A Delsarte–Yudin test of the cross-polytope in 4 dimensions as a ground state of 1/r⁴ on S³

N = 8 classical particles lie on the unit sphere in ℝ⁴, and r is the chord between two. The energy E sums 1/r⁴ over all 28 pairs, and E₀ is its minimum. The candidate is the vectors in ℝ⁴ with 1 entry ±1 and any others 0, normalized.

The bounds from lower degrees are rounded down.

A vector that shares j nonzero positions with a given one, i of them with the opposite sign, can be chosen in C(1, j) C(j, i) C(3, 1 − j) 2^(1 − j) ways, and the inner product is j − 2i.

With t = x·y = 1 − r²/2, a pair has f(t) = 1/(2 − 2t)². The zonal polynomials of S³ are P₁ = t, P₂ = (4t² − 1)/3, P₃ = 2t³ − t, P₄ = (16t⁴ − 12t² + 1)/5, … Decimals are calculated from unrounded values, and then rounded.
t | partners n | f | P₂ | P₃ | P₄
−1 | 1 | 1/16 | 1 | −1 | 1
0 | 6 | 1/4 | −1/3 | 0 | 1/5
So E/N = ½ Σ n f = 25/32. The candidate's structure factors S_k = 1 + Σ n P_k are S₁ = 0, S₂ = 0, S₃ = 0, S₄ = 16/5, so it's a 3-design. Any configuration's S_k are sums of squares, and for h = Σ c_k P_k,
2E/N = 8c₀ − h(1) + Σ n (f − h) + Σ_(k≥1) c_k S_k.
A bound needs h ≤ f and c₁, c₂, … ≥ 0.

Equality needs h to touch f at each of the candidate's values of t, tangentially except at −1. That takes degree 2, which the design's strength covers. The divided differences of f at −1, 0, 0 are
order 0: 1/16, 1/4, 1/4
order 1: 3/16, 1/2
order 2: 5/16
Newton's products expand as
t + 1 = 1 + P₁
(t + 1)t = 1/4 + P₁ + (3/4) P₂
So h = 21/64 + (1/2) P₁ + (15/64) P₂. The slack f − h = (1/16)(t + 1)t²(7 − 5t)/(1 − t)² is nonnegative on [−1, 1).

Hence E₀/N ≥ (8c₀ − h(1))/2 = (8 × 21/64 − 17/16)/2. Both slack sums vanish exactly on the candidate, so it is a ground state, and E₀/N = 0.781250 exactly. Newton's products have no negative coefficient on P₁, P₂, …, so the proof works for every f with nonnegative derivatives: the candidate is universally optimal in Cohn and Kumar's sense.

Lower degrees give 0.66 (degree 1, contacts at −0.143).